Two-sided bounds on the π ionization energies of 1H-indazole

1H-Indazole, C₇H₆N₂, has the SMILES c1ccc2[nH]ncc2c1, whose order numbers its heavy atoms. It is held planar, with these (y, z) in Å: C1 (−0.71, 1.87), C2 (0.71, 1.86), C3 (1.43, 0.68), C4 (0.70, −0.52), N5 (1.08, −1.83), N6 (0.02, −2.69), C7 (−1.06, −1.92), C8 (−0.72, −0.53), C9 (−1.43, 0.68). Hydrogens lie on the outer bisectors, with C–H = 1.09 Å and N–H = 1.01 Å. Ĥ is the Coulomb Hamiltonian of 8 of its 10 valence π electrons (54 electrons in all are frozen) in 8 orbitals: π₂² π₃² π₄² π₅² of Hartree–Fock (RHF) in 6-31G, and the 4 virtual π combinations closest to the STO-3G space. Its rounded integrals define a finite-basis problem, not the continuum one. Energies are in eV, with totals counted from E(RHF) = −377.288 Eh. The Fock levels are π₂ −13.17 (20% each on C1 and C2), π₃ −11.15 (27% on C7), π₄ −8.85 (24% on C8), π₅ −8.38 (23% on C3), π₆ 4.75, π₇ 6.55, π₈ 8.34 (31% on C7) and π₉ 12.51 (21% on C8). Percentages are uncertified weights of orbitals on atoms and, below, of vectors in excitations i → a of the RHF determinant (only the largest are listed).

ψ is the lowest of 1764 ¹A′ states (in Cs). Bound the vertical ionization energies I₁ ≤ I₂ ≤ …, counted within each symmetry, to ²A″ states of C₇H₆N₂⁺ in the same orbitals, with trial spaces of up to n + 1 holes and n particles (1h, 2h1p, …) and sharp floors under higher levels. Bounds are rounded outwards. Widths are taken from the printed bounds; other table entries, intermediate steps and diagnostics use unrounded values.

As exceptions, the intervals for I + ε and comparisons between bounds come from the printed numbers. In the tables, the Ritz value θ₁ is an upper bound, and so is rounded up.

A converged Temple bound fixes ψ's energy at −2.3096. Counted from there, Ritz values θ_j are upper bounds on I_j. Let W be the Gram matrix of their residuals, with W₁₁ = σ₁². Let β_m be level m + 1, rounded down after an untimed diagonalization and proved by a Cholesky factorization, so that I_(m+1) ≥ β_m. If θ_m < β_m, the eigenvalues of the m×m matrix θ_j δ_jk − W_jk/√((β_m − θ_j)(β_m − θ_k)) are lower bounds on I₁ to I_m (Lehmann; Temple for m = 1).

²A″ has 2352 states, beginning with 87% π₅ hole, 86% π₄ hole, 83% π₃ hole and 67% π₂ hole, and β₁ = 8.85, β₂ = 10.80 and β₃ = 11.95. The bare π₅ hole has θ = 8.376 + 2.310, and 23% of its variance is from 2h1p terms; its largest part is 4.7% π₄² π₅ → π₇². At 4h3p, θ₁ = 8.457, θ₂ = 8.913, W₁₁ = 2.369, W₂₂ = 2.388 and |W₁₂| = 0.2525. Temple gives I₁ ≥ 8.457 − 2.369/(8.85 − 8.457) ≈ 2.42. For m = 2 the diagonal is 8.457 − 2.369/2.343 = 7.45 and 8.913 − 2.388/1.887 = 7.65, and the coupling 0.2525/√(2.343×1.887) = 0.120, so I₁ ≥ 7.39 and I₂ ≥ 7.70.
space | size | ms | θ₁ | σ₁ | I₁ ≥ (m = 1) | I₁ ≥ (m = 2) | I₁ ≥ (m = 3) | I₂ without β₁ | I₃ without β₂
1h | 4 | 10 | 10.69 | 6.79 | – | – | – | ≤ 11.17 | ≤ 13.47
2h1p | 68 | 6 | 9.92 | 5.84 | – | −77.06 | – | [−28.47, 10.41] | ≤ 12.51
3h2p | 412 | 12 | 8.55 | 2.29 | −8.75 | 6.00 | 4.40 | [6.98, 9.01] | [7.23, 11.00]
4h3p | 1176 | 150 | 8.46 | 1.54 | 2.42 | 7.39 | 7.72 | [8.14, 8.92] | [8.28, 10.88]
5h4p | 1940 | 3500 | 8.405 | 0.351 | 8.127 | 8.352 | 8.369 | [8.819, 8.860] | [10.69, 10.81]
6h5p | 2284 | 2000 | 8.4028 | 0.172 | 8.3364 | 8.3903 | 8.3943 | [8.8478, 8.8575] | [10.771, 10.807]
At 4h3p, m = 3 is 8.2 times as tight as Temple.

The best bounds, including those from β, compare with Koopmans' theorem (ε is the Fock level, as rounded) as follows, for the distinct tabulated levels enclosed to within 2 eV:
state | largest part | I | width/I | Koopmans' −ε | I + ε
1 ²A″ | 87% π₅ hole | [8.3943, 8.4028] | 0.10% | 8.38 | [0.0143, 0.0228]
2 ²A″ | 86% π₄ hole | [8.85, 8.8575] | 0.085% | 8.85 | [0.0000, 0.0075]
3 ²A″ | 83% π₃ hole | [10.80, 10.807] | 0.065% | 11.15 | [−0.350, −0.343]